Inner projections for two particles in a two-dimensional trap, with inverse-quartic repulsion

Two particles in ℝ² have H = ½(p₁² + p₂² + r₁² + r₂²) + V in oscillator units, with V = 30/r⁴ at distance r. E is the lowest level with relative angular momentum 4 (as for bosons) and an unexcited centre of mass.

Bounds are rounded outwards (lower ones down, upper ones up). Gaps come from the printed numbers.

Write the state as f(r) times the free r⁴ exp(−r²/4). On f, H = 6 + K + V, and means ⟨…⟩ have the weight r⁹ exp(−r²/2). Here Krᵏ = k rᵏ − k(k + 8) rᵏ⁻², so Kr = −9/r + r and Kr² = −20 + 2r². Its levels are 0, 2, 4, … ⟨Krᵏ⟩ = 0 and ⟨r⟩ = μ = (315/128)√(π/2) ≈ 3.084328 give ⟨r⁻¹⟩ = (1/9)μ, ⟨r²⟩ = 10, ⟨r³⟩ = 11μ, ⟨r⁴⟩ = 120, ⟨r⁵⟩ = 143μ, ⟨r⁶⟩ = 1680, ⟨r⁷⟩ = 2145μ and ⟨r⁸⟩ = 26880.

Schwarz's inequality gives V ≥ |g⟩⟨g|/⟨g²/V⟩ for any g. Choosing g = (K − ε)f makes this weaker repulsion solvable: it lifts as many of K's levels above ε as the quadratic form G = ⟨fg⟩ + ⟨g²/V⟩ has negative directions. Try f = 1, with Kf = 0 and 1/V = r⁴/30:
⟨r⁴f²⟩ = ⟨r⁴⟩ = 120.
So G = 4ε² − ε, negative from 0 to 0.250. Hence E − 6 ≥ 0.250.

At ε = 0.464, one level must be lifted:
f = 1 − 3r + 0.2r²
g = 27/r − 4.464 − 1.608r + 0.3072r²
⟨fg⟩ ≈ ⟨27/r − 85.464 + 17.184r + 4.2384r² − 1.2432r³ + 0.06144r⁴⟩ ≈ −15.632
⟨g²/V⟩ ≈ ⟨24.3r² − 8.0352r³ − 2.230157r⁴ + 1.031501r⁵ − 0.00523392r⁶ − 0.03293184r⁷ + 0.003145728r⁸⟩ ≈ 15.610.
G ≈ −0.022 < 0, so E − 6 ≥ 0.464. Bazley's projection on 1, 2, 4, 8 and 16 of K's eigenfunctions gives 0.250, 0.378, 0.451, 0.4679 and 0.4689488.

Building f from the first n of 1, r, r², …, with Rayleigh–Ritz in the same, encloses E − 6. Gaps are relative to V's shift of this level, about 0.469.
n | lower | upper | gap | time
2 | 0.435 | 0.475 | 8.5% | 8 ms
3 | 0.4645 | 0.4694 | 1.0% | 10 ms
4 | 0.46851 | 0.46903 | 0.11% | 10 ms
6 | 0.468899 | 0.468995 | 0.020% | 20 ms
8 | 0.468933 | 0.468960 | 0.0058% | 30 ms
12 | 0.46895614 | 0.46895659 | 9.6×10⁻⁵% | 60 ms
16 | 0.468956262 | 0.468956329 | 1.4×10⁻⁵% | 90 ms
So 6.468956262 ≤ E ≤ 6.468956329.